Handy–Bessis bounds for the well x⁶ + x⁵ − 2x

A particle on the whole line has H = p² + V, with V = x⁶ + x⁵ − 2x and ħ = 2m = 1. Bound the lowest level, E₀.

Bounds, including derived ones, are rounded outwards (lower ones down, upper ones up). Widths come from the printed numbers.

The lowest state has no node, so μₜ = ∫xᵗψ dx are the moments of a positive measure. For a test function h, (H − E)h = R with
  R = −h″ + (x⁶ + x⁵ − 2x − E)h.
At E = E₀, ∫Rψ dx = 0. Taking h = xᵗ gives
  μₜ₊₆ + μₜ₊₅ − 2μₜ₊₁ − Eμₜ − t(t − 1)μₜ₋₂ = 0
With μ₀ = 1, in terms of E, μ₁, μ₂, μ₃, μ₄ and μ₅,
  μ₆ = E + 2μ₁ − μ₅
  μ₇ = −E − 2μ₁ + Eμ₁ + 2μ₂ + μ₅
  μ₈ = 2 + E + 2μ₁ − Eμ₁ − 2μ₂ + Eμ₂ + 2μ₃ − μ₅
  μ₉ = −2 − E + 4μ₁ + Eμ₁ + 2μ₂ − Eμ₂ − 2μ₃ + Eμ₃ + 2μ₄ + μ₅

Their Hankel matrix must be positive. For instance,
  μ₄μ₆ − μ₅² = Eμ₄ + 2μ₁μ₄ − μ₄μ₅ − μ₅² ≥ 0
  μ₆μ₈ − μ₇² = 2E + 4μ₁ + E²μ₁ + 2Eμ₂ + E²μ₂ + 2Eμ₃ − 2μ₅ + 2Eμ₁² − E²μ₁² + 4μ₁μ₂ − 2Eμ₁μ₂ + 4μ₁μ₃ − Eμ₁μ₅ − 4μ₂² − 2μ₂μ₅ − Eμ₂μ₅ − 2μ₃μ₅ ≥ 0
Where that fails, some h has R > 0, which the integral above forbids at E₀. At E = −0.2,
  h = x⁴ − x³ − 5x² + x + 10.6
  h″ = 12x² − 6x − 10
  R = x¹⁰ − 6x⁸ − 4x⁷ + 11.6x⁶ + 8.6x⁵ + 2.2x⁴ + 9.8x³ − 15x² − 15x + 12.12
R is positive, with minimum 0.27 at x ≈ 0.731. As h > 0 too, the local energy E + R/h exceeds E, and E₀ > −0.2 (Barta).
At E = 2,
  h = x⁶ − 2x⁵ − 10x⁴ + 10x³ + 45x² − 10x − 53
  h″ = 30x⁴ − 40x³ − 120x² + 60x + 90
  R = x¹² − x¹¹ − 12x¹⁰ + 55x⁸ + 33x⁷ − 61x⁶ − 29x⁵ − 30x⁴ − 70x³ + 50x² + 66x + 16
R is positive, with minimum 1.3 at x ≈ −0.402. Here h changes sign at x ≈ −1.36 and 1.29. Kept only where h < 0, so that hR < 0, the test function is a trial state of energy below E, so E₀ < 2.
The table has the best bounds found as more moments are used, each with an exactly checked h. Diagonalization guides the search for E. The interval's width is relative to the first excitation energy, E₁ − E₀ ≈ 3.38.

moments up to | matrix size | E₀ | width | seconds
x⁶ | 4 | ≥ −1.2 | — | 0.02
x⁸ | 5 | ≥ −1.2 | — | 0.03
x¹⁰ | 6 | ≥ −0.1 | — | 0.03
x¹² | 7 | [0.73, 1.9] | 0.35 | 0.04
x¹⁴ | 8 | [0.73, 1.12] | 0.12 | 0.05
x¹⁶ | 9 | [0.88, 1.08] | 0.059 | 0.06
x²⁰ | 11 | [0.972, 1.010] | 0.011 | 0.09
x²⁴ | 13 | [0.9955, 1.0011] | 0.0017 | 0.1
x²⁸ | 15 | [0.9963, 0.99714] | 2.5×10⁻⁴ | 0.2
x³² | 17 | [0.99677, 0.996896] | 3.7×10⁻⁵ | 0.2
x⁴⁰ | 21 | [0.9968468, 0.9968493] | 7.4×10⁻⁷ | 0.5

Any positive factor may multiply both the measure and the test function, which changes the recursion. With moments up to x¹⁴, and factors scaled to the diagonalized state's size:

factor | E₀ | width
exp(−0.3x²) | [0.87, 1.17] | 0.089
exp(−0.8x²) | [0.956, 1.15] | 0.057
exp(−2x²) | [0.93, 1.07] | 0.041
exp(−0.2x⁴) | [0.964, 1.07] | 0.031
exp(−0.5x⁴) | ≤ 1.047 | —
exp(−x⁴) | ≤ 1.20 | —

With the factor exp(−0.2x⁴),
  R = −h″ + 1.6x³h′ + (0.36x⁶ + x⁵ + 2.4x² − 2x − E)h
  0.36μₜ₊₆ + μₜ₊₅ + 0.8(2t + 3)μₜ₊₂ − 2μₜ₊₁ − Eμₜ − t(t − 1)μₜ₋₂ = 0
At E = 0.95,
  h = x⁸ − 3x⁷ − 7x⁶ + 25x⁵ + 30x⁴ − 84x³ − 104x² + 100x + 216.7
  h′ = 8x⁷ − 21x⁶ − 42x⁵ + 125x⁴ + 120x³ − 252x² − 208x + 100
  h″ = 56x⁶ − 126x⁵ − 210x⁴ + 500x³ + 360x² − 504x − 208
  R = 0.36x¹⁴ − 0.08x¹³ − 5.52x¹² + 2x¹¹ + 51x¹⁰ − 43.04x⁹ − 200.39x⁸ + 208.85x⁷ + 342.662x⁶ − 345.85x⁵ − 232.9x⁴ + 187.8x³ + 58.88x² − 24.4x + 2.135
R is positive, with minimum 0.28 at x ≈ 0.140. Also h > 0, so E₀ > 0.95.
At E = 1.1,
  h = x⁸ + 10x⁷ + 50x⁶ − 200x⁵ − 270x⁴ + 770x³ + 1030x² − 1050x − 1960
  h′ = 8x⁷ + 70x⁶ + 300x⁵ − 1000x⁴ − 1080x³ + 2310x² + 2060x − 1050
  h″ = 56x⁶ + 420x⁵ + 1500x⁴ − 4000x³ − 3240x² + 4620x + 2060
  R = 0.36x¹⁴ + 4.6x¹³ + 28x¹² − 22x¹¹ − 282x¹⁰ + 141.2x⁹ + 1719.7x⁸ − 1539x⁷ − 3842.6x⁶ + 3924x⁵ + 3025x⁴ − 3107x³ − 497x² + 455x + 96
R is positive, with minimum 6.8 at x ≈ −0.256. Here h changes sign at x ≈ −1.54 and 1.90, so E₀ < 1.1.

moments up to | E₀ with this factor | width | seconds
x⁶ | ≥ −0.5 | — | 0.02
x⁸ | [−0.5, 3.2] | 1.1 | 0.03
x¹⁰ | [0.70, 2.3] | 0.47 | 0.04
x¹² | [0.79, 1.13] | 0.10 | 0.05
x¹⁴ | [0.964, 1.07] | 0.031 | 0.06
x¹⁶ | [0.971, 1.009] | 0.011 | 0.07
x²⁰ | [0.9942, 0.9981] | 0.0012 | 0.1
x²⁴ | [0.99663, 0.99695] | 9.5×10⁻⁵ | 0.1
x²⁸ | [0.996829, 0.996858] | 8.6×10⁻⁶ | 0.2
x³² | [0.9968469, 0.9968493] | 7.1×10⁻⁷ | 0.3
x⁴⁰ | [0.99684851, 0.99684854] | 8.9×10⁻⁹ | 0.5

Perturbation theory about the oscillator 2.56x², whose lowest state is exp(−0.8x²), multiplies that state by 1 + h₁ + h₂ + …, with
  h₁ = (46800x + 21027x² − 16000x³ − 15000x⁴ − 7680x⁵ − 6400x⁶)/122880
Its partial sums, of the terms as rounded, compare with the best bounds on E₀ as follows.

order | energy term | sum | (sum − nearer bound)/(E₁ − E₀)
0 and 1 | 25759/20480 ≈ 1.258 | 1.258 | 0.077
2 | ≈ −0.767 | 0.491 | −0.15
3 | ≈ 6.502 | 6.993 | 1.8
4 | ≈ −117.521 | −110.528 | −33

Let E* be the lowest level for V = x⁶ + x⁵ − x. With test functions exp(−0.2x⁴) h,
  R = −h″ + 1.6x³h′ + (0.36x⁶ + x⁵ + 2.4x² − x − E)h
  0.36μₜ₊₆ + μₜ₊₅ + 0.8(2t + 3)μₜ₊₂ − μₜ₊₁ − Eμₜ − t(t − 1)μₜ₋₂ = 0
  μ₆ = (25E + 25μ₁ − 60μ₂ − 25μ₅)/9
  μ₇ = (−625E − 625μ₁ + 225Eμ₁ + 1725μ₂ − 900μ₃ + 625μ₅)/81
  μ₈ = (4050 + 15625E + 15625μ₁ − 5625Eμ₁ − 43125μ₂ + 2025Eμ₂ + 24525μ₃ − 11340μ₄ − 15625μ₅)/729
At E = 0.8,
  h = x⁴ − x³ − 4x² + 0.5x + 9.3
  h′ = 4x³ − 3x² − 8x + 0.5
  h″ = 12x² − 6x − 8
  R = 0.36x¹⁰ + 0.64x⁹ − 2.44x⁸ − 3.82x⁷ + 12.648x⁶ + 1.1x⁵ − 22.2x⁴ + 6.8x³ + 13.02x² − 3.7x + 0.56
R is positive, with minimum 0.31 at x ≈ 0.136. Also h > 0, so E* > 0.8.
At E = 1.25,
  h = x⁶ − x⁵ − 5x⁴ + 4.5x³ + 15x² − 4.4x − 26
  h′ = 6x⁵ − 5x⁴ − 20x³ + 13.5x² + 30x − 4.4
  h″ = 30x⁴ − 20x³ − 60x² + 27x + 30
  R = 0.36x¹² + 0.64x¹¹ − 2.8x¹⁰ − 3.38x⁹ + 21.9x⁸ + 2.016x⁷ − 58.01x⁶ + 12.65x⁵ + 55.75x⁴ − 18.225x³ − 16.75x² + 4.5x + 2.5
R is positive, with minimum 0.26 at x ≈ −0.397. Here h changes sign at x ≈ −1.72 and 1.69, so E* < 1.25.
Moments up to x⁴⁰ put E* in [1.11146032, 1.11146034], and E* − E₀ in [0.11461178, 0.11461183].